Exactly solvable pieces for the SU(3) Heisenberg model on the bilayer honeycomb lattice, J = (1, 1)

SU(3) spins, each with three colours, sit on the infinite bilayer honeycomb lattice. Its 2D cell has four sites (A1 to A4), and A2(−1,0) is A2 shifted by (−1,0) cells. Each cell's eight bonds form two symmetry classes:
class 1, J₁ = 1: A1–A2, A1–A2(−1,0), A1–A2(0,−1), A3–A4, A3–A4(1,0), A3–A4(0,1) (in a layer, making separate nets)
class 2, J₂ = 1: A1–A4, A2–A3 (rungs, making dimers)
H = Σ J Pᵢⱼ counts each bond once, and Pᵢⱼ swaps two sites' colours. Bound the ground-state energy per site, e.

Decimal bounds are rounded outwards (lower ones down, upper ones up). Gaps and percentages come from the printed numbers.

Let pₖ be the mean of ⟨P⟩ over class k. The classes have 3/2 and 1/2 bonds per site, so e = (3/2)p₁ + (1/2)p₂. An operator inequality on a small piece, averaged over its symmetry copies, constrains p₁ and p₂ in any state. Minimizing e under such constraints gives a lower bound. A piece's sites are numbered as listed. The sum C of all swaps within a set equals Σ (column − row) over the boxes of its Young diagram, which has at most three rows, and subsets' diagrams combine by the Littlewood–Richardson rule. Diagrams are given by row lengths, in the order of the C terms.

Single bonds allow −1 ≤ p₁, p₂ ≤ 1, so e ≥ −2, with the optimum p = (−1, −1).

Stars.
(a) On the four-arm star {A1, A2, A4, A2(−1,0), A2(0,−1)}, P₁₂+P₁₃+P₁₄+P₁₅ = C(1…5) − C(2…5) has minimum −2, at [2,2,1] [2,2] (C = −2, 0) and [3,1,1] [3,1] (C = 0, 2), and next −1, at [4,1] [4] (C = 5, 6). Its bonds 1–2, 1–4, 1–5 (class 1) and 1–3 (class 2) give 3p₁ + p₂ ≥ −2, which the last optimum's −4 violates.
By (a), e = (1/2)(3p₁ + p₂) ≥ −1, now at p = (−1/3, −1).

Complete multipartite pieces.
(b) On the square {A1, A3, A2, A4} (opposite corners first), P₁₃+P₁₄+P₂₃+P₂₄ = C(1…4) − C(3,4) − C(1,2) has minimum −2, at [2,1,1] [2] [1,1] (C = −2, 1, −1) and [2,2] [2] [2] (C = 0, 1, 1), up to swapping like groups of sites, and next 0, for example at [2,1,1] [1,1] [1,1] (C = −2, −1, −1). Its bonds 1–3, 2–4 (class 1) and 1–4, 2–3 (class 2) give 2p₁ + 2p₂ ≥ −2, which the last optimum's −8/3 violates.
They gain nothing, as p = (−1/2, −1/2) has the same energy and satisfies the earlier ones and the one inequality kept for these pieces.

Trial states give upper bounds.
A group of n sites, antisymmetrized in n colours, has P = −1 inside. Between groups of n and m sites with s colours in common, ⟨P⟩ = s/(nm).
Colour {A1, A4} with 1,2 and {A2, A3} with 1,3, and repeat in every cell. Then p₁ = 1/4 and p₂ = −1, so e ≤ −1/8 = −0.125.
Colour {A1, A2(−1,0), A3(−1,0)} with 1,2,3, {A2, A1(1,0), A1(0,1)} with 1,2,3, {A3, A4, A4(1,0)} with 1,2,3 and {A4(0,1), A2(−1,1), A3(−1,1)} with 1,2,3, and repeat by (1,1) and (1,−2). Then p₁ = (6 × (−1) + 12 × 1/3)/18 = −1/9 and p₂ = (2 × (−1) + 4 × 1/3)/6 = −1/9, so e ≤ −2/9 < −0.2222.
Random colours have e = 2/3, and the second state gains 8/9 on that.

Each row keeps the pieces above it, except in the last column. Gaps run from the exact fractions above to the −2/9 of the second state, relative to that gain.
pieces added | inequalities kept for these pieces (the strongest for each left side) | e ≥ | gap | e ≥ from these and single bonds
single bonds | 4 | −2.0000 | 200% | −2.0000
stars | 4 | −1.0000 | 88% | −1.0000
complete multipartite pieces | 1 | −1.0000 | 88% | −1.5000
The last column also rests on:
  for complete multipartite pieces, e = p₁ + (1/4)(2p₁ + 2p₂) ≥ −1 − 1/2 = −3/2
Of the inequalities kept in all rows together, three aren't printed above, as no bound in the table needs them.

So −1.0000 ≤ e ≤ −0.2222. With e ≤ −2/9, the inequalities above force p₁ ≤ 0.186.

With unweighted pieces alone, the bound depends on the number of colours as follows:
colours | inequalities that decide | e ≥
2 | 3p₁ + p₂ ≥ −1 (four-arm star) | −1/2
3 | 3p₁ + p₂ ≥ −2 (four-arm star) | −1
4 | 3p₁ + p₂ ≥ −3 (four-arm star) | −3/2
5, 6 or 8 | p₁ ≥ −1 (bond); p₂ ≥ −1 (bond) | −2